BN¹¹⁺ at a bond length of 0.2: a moment bootstrap for the energy, and which identities to add

An electron moves around two fixed nuclei on the z axis: A, of charge 7, at z = −0.1, and B, of charge 5, at z = 0.1. Its distances are a from A and b from B. E is the ground-state energy. In atomic units, without the constant Coulomb energy between A and B,
  H = −∇²/2 + V, with V = −7/a − 5/b.
A large variational calculation gives E ≈ −49.7575 (computed), and the continuum starts at 0. The task is to prove a lower bound without a basis set.

The configurations are |a − b| ≤ 0.2 ≤ a + b. Let c = (a² + b² − 0.04)/(2ab), the cosine of the angle between the directions to A and B. The lowest state is unique and has no nodes, so it is a function of a and b. With Δ = ∇²,
  |∇a|² = 1, |∇b|² = 1, ∇a·∇b = c, Δa = 2/a, Δb = 2/b.

Let ψ be the lowest state, ⟨X⟩ the mean of X with weight |ψ|², and g = ∇ ln ψ. For any function f, ⟨f(H − E)⟩ = 0, which after integrating by parts reads
  ⟨f|g|²/2 + f(V − E) − Δf/4⟩ = 0.
For any vector field Y, integrating by parts gives
  ⟨Y·g + div Y/2⟩ = 0,
where div(h∇v) = ∇h·∇v + hΔv. Here Y and ∇f must stay bounded near the charges, have no jumps, and grow at most like a power, so that no boundary term is left. The bootstrap keeps a few of these identities, forgets that they come from a wave function, and allows any probability distribution of the configuration and of g that satisfies them. The bound is the lowest energy of any allowed distribution. An identity that this distribution already satisfies can't improve it alone. One that it violates may not either, if other distributions tie with it. To prove a bound, add the identities with multipliers, so that f and Y become sums. Completing the square in g gives
  ⟨f(V − E) − Δf/4 + div Y/2 − |Y|²/(2f)⟩ ≤ 0, provided that f ≥ 0.
So if the function in these brackets is nowhere negative with E₀ in place of E, then (E − E₀)⟨f⟩ ≥ 0, and E ≥ E₀. “Proved” means that this was verified rigorously for all configurations by Bernstein subdivision. Proved bounds are rounded down, and the gaps and their percentages come from the bounds and E as printed. Limits are for ε → 0⁺, and a vanishing probability can still add to a mean that is large there. The distributions are rounded, so they meet even the kept identities only to within about 3% of their terms.

Each round scans a list of 30 simple identities for single additions, taking each f with its matching Y. It also looks for groups, by adding all the identities up to some degree and, if they gain, dropping the least useful in turn. It sets aside additions that gain too little, are numerically doubtful, or would bring more than 6 new identities or 17 in all. Of the rest it keeps the one with the largest estimate of ln(old gap/new gap)/(n + 1), even if another has a better bound. Here n is the number of identities added, and the gap is to the computed E. Any other additions shown are picked afterwards, and only if their bounds are worse and don't nearly tie. The tests on the distributions also come afterwards, and play no part in the choice.

Start with (1), (2) and (3):
  (1) f = 1: ⟨|g|²⟩/2 − 7⟨1/a⟩ − 5⟨1/b⟩ − E = 0.
  (2) Y = ∇a: ⟨∇a·g⟩ + ⟨1/a⟩ = 0.
  (3) Y = ∇b: ⟨∇b·g⟩ + ⟨1/b⟩ = 0.
With f = 1 and Y = 7∇a + 5∇b, E ≥ −72 is proved, which leaves a gap of 22 to the computed E.
The allowed distribution with the lowest energy is about this one (computed), which no wave function has:
  probability 1 at a = 0.2, b = 0.4 (on the axis, on the side of A), with g = −7∇a − 5∇b
  probability 9.5ε at a = 0.2 + ε, b = ε (at B), with g = −7∇a − 5∇b
  probability 7ε at a = ε, b = 0.2 + ε (at A), with g = −7∇a − 5∇b

Round 1. Some of the candidate identities, tested on this distribution with E = −72:
  (4) f = b: ⟨b|g|²⟩/2 − ⟨1/b⟩/2 − 5 − 7⟨b/a⟩ − E⟨b⟩ = 0.
    Here the left side is 28.8 − 6.0 − 5.0 − 23.8 + 28.8 ≈ 22.8.
  (5) Y = b∇a: ⟨b∇a·g⟩ + ⟨b/a⟩ + ⟨c⟩/2 = 0.
    Here the left side is −4.80 + 3.40 + 0.50 ≈ −0.90.
  (6) Y = b∇b: ⟨b∇b·g⟩ + 3/2 = 0.
    Here the left side is −4.80 + 1.50 ≈ −3.30.
  (7) Y = a∇a: ⟨a∇a·g⟩ + 3/2 = 0.
    Here the left side is −2.40 + 1.50 ≈ −0.90.
  (8) f = b²: ⟨b²|g|²⟩/2 − 3/2 − 7⟨b²/a⟩ − 5⟨b⟩ − E⟨b²⟩ = 0.
    Here the left side is 11.5 − 1.5 − 7.6 − 2.0 + 11.5 ≈ 11.9.
  (9) Y = b²∇a: ⟨b²∇a·g⟩ + ⟨b²/a⟩ + ⟨bc⟩ = 0.
    Here the left side is −1.92 + 1.08 + 0.40 ≈ −0.44.
  (10) Y = b²∇b: ⟨b²∇b·g⟩ + 2⟨b⟩ = 0.
    Here the left side is −1.92 + 0.80 ≈ −1.12.
  (11) f = a: ⟨a|g|²⟩/2 − ⟨1/a⟩/2 − 7 − 5⟨a/b⟩ − E⟨a⟩ = 0.
    Here the left side is 14.4 − 6.0 − 7.0 − 12.0 + 14.4 ≈ 3.8.
  (12) Y = a∇b: ⟨a∇b·g⟩ + ⟨a/b⟩ + ⟨c⟩/2 = 0.
    Here the left side is −2.40 + 2.40 + 0.50 ≈ 0.50.
  (13) f = a²: ⟨a²|g|²⟩/2 − 3/2 − 5⟨a²/b⟩ − 7⟨a⟩ − E⟨a²⟩ = 0.
    Here the left side is 2.88 − 1.50 − 2.40 − 1.40 + 2.88 ≈ 0.46.
  (14) Y = a²∇a: ⟨a²∇a·g⟩ + 2⟨a⟩ = 0.
    Here the left side is −0.480 + 0.400 ≈ −0.080.
  (15) Y = a²∇b: ⟨a²∇b·g⟩ + ⟨a²/b⟩ + ⟨ac⟩ = 0.
    Here the left side is −0.480 + 0.480 + 0.200 ≈ 0.200.
Adding identities to those kept so far would give (computed):
  (4), (5), (6) and (7): E ≥ −51.0
  (8), (9) and (10): E ≥ −59.1
  (7), (11) and (12): E ≥ −56.6
  (13), (14) and (15): E ≥ −57.8
Keep (4), (5), (6) and (7). Leaving one of them out would give, for example (computed):
  (4), (5) and (6) alone: E ≥ −56.2
  (4), (5) and (7) alone: E ≥ −53.3
With f = 1 + 1.47b and Y = (3.08 − 5.2a + 30b)∇a + (6.57 − 10b)∇b, E ≥ −51.07 is proved, which leaves a gap of 1.3.
The allowed distribution with the lowest energy is about this one (computed), which no wave function has:
  probability 0.505 at a = 0.125, b = 0.237 (on the side of A), with g = −7.08∇a − 3.11∇b
  probability 0.44 at a = 0.222, b = 0.099 (on the side of B), with g = −4.27∇a − 4.87∇b
  probability 0.035 at a = 0.9, b = 1.1 (on the axis, on the side of A), with g = −12∇a + 1.7∇b
  probability 0.02 at a = 0.013, b = 0.187 (between A and B, on the side of A), with g = −6.76∇a − 3.69∇b

Round 2. Some of the candidate identities, tested on this distribution with E = −51.07:
  (13) as above.
    Here the left side is 2.48 − 1.50 − 1.39 − 1.35 + 2.96 ≈ 1.20.
  (14) as above.
    Here the left side is −0.499 + 0.385 ≈ −0.114.
  (15) as above.
    Here the left side is −0.492 + 0.278 + 0.108 ≈ −0.106.
  (12) as above.
    Here the left side is −1.42 + 1.28 + 0.24 ≈ 0.10.
  (16) f = ab: ⟨ab|g|²⟩/2 − ⟨a/b⟩/2 − ⟨b/a⟩/2 − 5⟨a⟩ − 7⟨b⟩ − ⟨c⟩/2 − E⟨ab⟩ = 0.
    Here the left side is 2.75 − 0.64 − 0.74 − 0.96 − 1.44 − 0.24 + 3.03 ≈ 1.76.
  (17) Y = ab∇b: ⟨ab∇b·g⟩ + 3⟨a⟩/2 + ⟨bc⟩/2 = 0.
    Here the left side is −0.525 + 0.289 + 0.059 ≈ −0.177.
Adding identities to those kept so far would give (computed):
  (13), (14) and (15): E ≥ −50.92
  (12), (13), (15), (16) and (17): E ≥ −49.99
  (12): E ≥ −50.89
Keep (12), (13), (15), (16) and (17). Leaving one of them out would give, for example (computed):
  (12), (15), (16) and (17) alone: E ≥ −50.30
  (12), (13), (16) and (17) alone: E ≥ −50.35
With f = 1 + 0.594b + 2a² − 1.59ab and Y = (5.79 − 4.8a + 9.5b)∇a + (2.975 + 10a − 3.1b + 16a² − 20ab)∇b, E ≥ −50 is proved, which leaves a gap of 0.24.
The allowed distribution with the lowest energy is about this one (computed), which no wave function has:
  probability 0.396 at a = 0.088, b = 0.205 (on the side of A), with g = −6.6∇a − 2.69∇b
  probability 0.29 at a = 0.27, b = 0.35 (on the side of A), with g = −6.5∇a − 3.21∇b
  probability 0.2 at a = 0.186, b = 0.069 (on the side of B), with g = −5.1∇a − 4.51∇b
  probability 0.1 at a = 0.356, b = 0.198 (on the side of B), with g = −4.74∇a − 5.19∇b
  probability 0.014 at a = 0.02, b = 0.22 (on the axis, on the side of A), with g = −6.92∇a − 2.14∇b

Round 3. Some of the candidate identities, tested on this distribution with E = −50:
  (10) as above.
    Here the left side is −0.426 + 0.439 ≈ 0.013.
  (8) as above.
    Here the left side is 2.28 − 1.50 − 2.59 − 1.10 + 2.89 ≈ −0.02.
  (9) as above.
    Here the left side is −0.494 + 0.371 + 0.126 ≈ 0.003.
  (11) as above.
    Here the left side is 6.97 − 3.82 − 7.00 − 5.57 + 9.31 ≈ −0.11.
  (14) as above.
    Here the left side is −0.369 + 0.372 ≈ 0.003.
Adding identities to those kept so far would give (computed):
  (10): E ≥ −49.977
  (8), (9) and (10): E ≥ −49.921
  (11): no gain (meaning under about 1% of what is left to gain)
  (14): no gain
Keep (8), (9) and (10). Leaving one of them out would give, for example (computed):
  (8) and (9) alone: E ≥ −49.968
With f = 1 − 0.183b + 1.2a² − 1.7ab + 1.3b² and Y = (5.571 − 5.7a + 6.4b + 3b²)∇a + (2.8697 + 9a − 5.36b + 9a² − 20ab + 8b²)∇b, E ≥ −49.928 is proved, which leaves a gap of 0.17.
One more round was tried, but did not end in a better proved bound.

With 15 identities, the gap is 0.77% of the first one, and 0.34% of the binding energy.